Four particles on a line with contact forces, of masses 1, 1, 1 and 1

In the 1D continuum (ħ = 1), four particles with masses 1, 1, 1 and 1 have
H = p₁²/2 + p₂²/2 + p₃²/2 + p₄²/2 − 2δ(x₁₂) − δ(x₁₃) − 6δ(x₁₄) − 2δ(x₂₃) − δ(x₂₄) − 4δ(x₃₄).
E is the bottom of the spectrum at zero total momentum, with no exchange symmetry imposed. Here xᵢⱼ = xᵢ − xⱼ.

Final and intermediate bounds are rounded outwards (lower ones down, upper ones up). Percentage gaps come from the printed bounds.

1. Pairs. If the momentum k is conjugate to a separation x, the lowest level of ak² − gδ(x) is −g²/(4a). A sum of such terms is at least the sum of their minima, and repulsions can be dropped. If each particle splits its kinetic energy equally among its pairs, they get a = 1/3, 1/3, 1/3, 1/3, 1/3, 1/3, and E ≥ −(2·4/(1/3) + 2/(1/3) + 36/(1/3) + 16/(1/3))/4 = −46.5.

2. Local energy. The kinks of ψ = exp(−(1/2)(2|x₁₂| + |x₁₃| + 6|x₁₄| + 2|x₂₃| + |x₂₄| + 4|x₃₄|)) cancel every δ. With the particles in a given order, ψ decays along each gap at a rate that sums the coefficients across it. Let Q = Σ (change of rate at a particle)²/(its mass). With rates in units of 1/2, Hψ/ψ = −(1/8)Q. Up to symmetry the orders are
1234: rates 9, 10, 11; Q = 9² + 1² + 1² + 11² = 204
1243: rates 9, 10, 7; Q = 9² + 1² + 3² + 7² = 140
1324: rates 9, 14, 11; Q = 9² + 5² + 3² + 11² = 236
1342: rates 9, 14, 5; Q = 9² + 5² + 9² + 5² = 212
1423: rates 9, 8, 7; Q = 9² + 1² + 1² + 7² = 132
1432: rates 9, 8, 5; Q = 9² + 1² + 3² + 5² = 116
2134: rates 5, 10, 11; Q = 5² + 5² + 1² + 11² = 172
2143: rates 5, 10, 7; Q = 5² + 5² + 3² + 7² = 108
2314: rates 5, 8, 11; Q = 5² + 3² + 3² + 11² = 164
2413: rates 5, 14, 7; Q = 5² + 9² + 7² + 7² = 204
3124: rates 7, 14, 11; Q = 7² + 7² + 3² + 11² = 228
3214: rates 7, 8, 11; Q = 7² + 1² + 3² + 11² = 180
By Barta's inequality the worst order, 1324, gives E ≥ −(1/8)·236 = −29.5.

3. The same ψ as a trial state. An order's weight is its relative multiplicity (1 unless marked) over the product of its rates:
Σ weights = 1/990 + 1/630 + 1/1386 + 1/630 + 1/504 + 1/360 + 1/550 + 1/350 + 1/440 + 1/490 + 1/1078 + 1/616 ≤ 0.021208,
Σ weights·Q = 204/990 + 140/630 + 236/1386 + 212/630 + 132/504 + 116/360 + 172/550 + 108/350 + 164/440 + 204/490 + 228/1078 + 180/616 ≥ 3.4332,
so E ≤ −(1/8)·3.4332/0.021208 ≤ −20.23.

Result: −29.5 ≤ E ≤ −20.23. Relative to the trial state's total binding, 20.23, the gaps are 130% (equal shares) and 45.8% (local energy). Orders equivalent to 1324 hold 3.4% of ψ², and those equivalent to 2143, with the largest weight, hold 13.5%.

The same argument bounds each pair of fragments. Their largest Q add up to one of these values, each shown for one split:
234 and 1: 6² + 1² + 5² = 62
134 and 2: 7² + 3² + 10² = 158
124 and 3: 8² + 1² + 7² = 114
123 and 4: 3² + 1² + 4² = 26
34 and 12: 4² + 4² + 2² + 2² = 40
24 and 13: 1² + 1² + 1² + 1² = 4
23 and 14: 2² + 2² + 6² + 6² = 80
So the break-up threshold is at least −(1/8)·158 = −19.75, and the cluster is bound by at least 0.48.

Second case. Four particles with masses 1, 1, 1 and 1 have
H = p₁²/2 + p₂²/2 + p₃²/2 + p₄²/2 + δ(x₁₂) − 2δ(x₁₃) − δ(x₁₄) − δ(x₂₃) − 6δ(x₂₄).

1. Pairs. If each particle splits its kinetic energy equally among its attractive pairs, they get a = 1/2, 1/2, 1/2, 1/2, and E ≥ −(4/(1/2) + 2/(1/2) + 36/(1/2))/4 = −21.

2. Local energy. The kinks of ψ = exp(−(1/2)(−|x₁₂| + 2|x₁₃| + |x₁₄| + |x₂₃| + 6|x₂₄|)) cancel every δ. With rates in units of 1/2, Hψ/ψ = −(1/8)Q. Up to symmetry the orders are
1234: rates 2, 10, 7; Q = 2² + 8² + 3² + 7² = 126
1243: rates 2, 10, 3; Q = 2² + 8² + 7² + 3² = 126
1324: rates 2, 1, 7; Q = 2² + 1² + 6² + 7² = 90
1342: rates 2, 1, 6; Q = 2² + 1² + 5² + 6² = 66
1423: rates 2, 7, 3; Q = 2² + 5² + 4² + 3² = 54
1432: rates 2, 7, 6; Q = 2² + 5² + 1² + 6² = 66
2134: rates 6, 10, 7; Q = 6² + 4² + 3² + 7² = 110
2143: rates 6, 10, 3; Q = 6² + 4² + 7² + 3² = 110
2314: rates 6, 7, 7; Q = 6² + 1² + 7² = 86
2413: rates 6, 1, 3; Q = 6² + 5² + 2² + 3² = 74
3124: rates 3, 1, 7; Q = 3² + 2² + 6² + 7² = 98
3214: rates 3, 7, 7; Q = 3² + 4² + 7² = 74
By Barta's inequality a worst order, 1234, gives E ≥ −(1/8)·126 = −15.75.

3. The same ψ as a trial state.
Σ weights = 1/140 + 1/60 + 1/14 + 1/12 + 1/42 + 1/84 + 1/420 + 1/180 + 1/294 + 1/18 + 1/21 + 1/147 = 148/441 ≤ 0.33561,
Σ weights·Q = 126/140 + 126/60 + 90/14 + 66/12 + 54/42 + 66/84 + 110/420 + 110/180 + 86/294 + 74/18 + 98/21 + 74/147 = 12104/441 ≥ 27.446,
so E ≤ −(1/8)·27.446/0.33561 ≤ −10.22.

Result: −15.75 ≤ E ≤ −10.22. Relative to the trial state's total binding, 10.22, the gaps are 105% (equal shares) and 54.1% (local energy). Orders equivalent to 1234 hold 2.1% of ψ², and those equivalent to 1342, with the largest weight, hold 24.8%.

The same argument bounds each pair of fragments. Their largest Q (0 for one without attraction) add up to one of these values, each shown for one split:
234 and 1: 7² + 1² + 6² = 86
134 and 2: 3² + 2² + 1² = 14
124 and 3: 7² + 7² = 98
123 and 4: 3² + 3² = 18
34 and 12: 0
24 and 13: 6² + 6² + 2² + 2² = 80
23 and 14: 1² + 1² + 1² + 1² = 4
So the break-up threshold is at least −(1/8)·98 = −12.25, which is too low for −10.22 to prove binding.

Third case. Four particles with masses 1, 1, 1 and 1 have
H = p₁²/2 + p₂²/2 + p₃²/2 + p₄²/2 − δ(x₁₂) − 6δ(x₁₃) − δ(x₂₃) − 2δ(x₂₄) − 6δ(x₃₄).

1. Pairs. If each particle splits its kinetic energy equally among its attractive pairs, they get a = 5/12, 5/12, 1/3, 5/12, 5/12, and E ≥ −(1/(5/12) + 2·36/(5/12) + 1/(1/3) + 4/(5/12))/4 = −46.95.

2. Local energy. The kinks of ψ = exp(−(1/2)(|x₁₂| + 6|x₁₃| + |x₂₃| + 2|x₂₄| + 6|x₃₄|)) cancel every δ. With rates in units of 1/2, Hψ/ψ = −(1/8)Q. Up to symmetry the orders are
1234: rates 7, 9, 8; Q = 7² + 2² + 1² + 8² = 118
1243: rates 7, 9, 13; Q = 7² + 2² + 4² + 13² = 238
1324: rates 7, 8, 8; Q = 7² + 1² + 8² = 114
1342: rates 7, 8, 4; Q = 7² + 1² + 4² + 4² = 82
1423: rates 7, 15, 13; Q = 7² + 8² + 2² + 13² = 286
1432: rates 7, 15, 4; Q = 7² + 8² + 11² + 4² = 250
2134: rates 4, 9, 8; Q = 4² + 5² + 1² + 8² = 106
2143: rates 4, 9, 13; Q = 4² + 5² + 4² + 13² = 226
2314: rates 4, 15, 8; Q = 4² + 11² + 7² + 8² = 250
2413: rates 4, 8, 13; Q = 4² + 4² + 5² + 13² = 226
3124: rates 13, 8, 8; Q = 13² + 5² + 8² = 258
3214: rates 13, 15, 8; Q = 13² + 2² + 7² + 8² = 286
By Barta's inequality a worst order, 1423, gives E ≥ −(1/8)·286 = −35.75.

3. The same ψ as a trial state.
Σ weights = 1/504 + 1/819 + 1/448 + 1/224 + 1/1365 + 1/420 + 1/288 + 1/468 + 1/480 + 1/416 + 1/832 + 1/1560 = 109/4368 ≤ 0.024955,
Σ weights·Q = 118/504 + 238/819 + 114/448 + 82/224 + 286/1365 + 250/420 + 106/288 + 226/468 + 250/480 + 226/416 + 258/832 + 286/1560 = 3173/728 ≥ 4.3585,
so E ≤ −(1/8)·4.3585/0.024955 = −9475/434 ≤ −21.83.

Result: −35.75 ≤ E ≤ −21.83. Relative to the trial state's total binding, 21.83, the gaps are 115% (equal shares) and 63.8% (local energy). Orders equivalent to 1423 hold 2.9% of ψ², and those equivalent to 1342, with the largest weight, hold 17.9%.

The same argument bounds each pair of fragments. Their largest Q add up to one of these values, each shown for one split:
234 and 1: 7² + 1² + 8² = 114
134 and 2: 6² + 6² + 12² = 216
124 and 3: 1² + 2² + 3² = 14
123 and 4: 7² + 7² = 98
34 and 12: 6² + 6² + 1² + 1² = 74
24 and 13: 2² + 2² + 6² + 6² = 80
23 and 14: 1² + 1² = 2
So the break-up threshold is at least −(1/8)·216 = −27, which is too low for −21.83 to prove binding.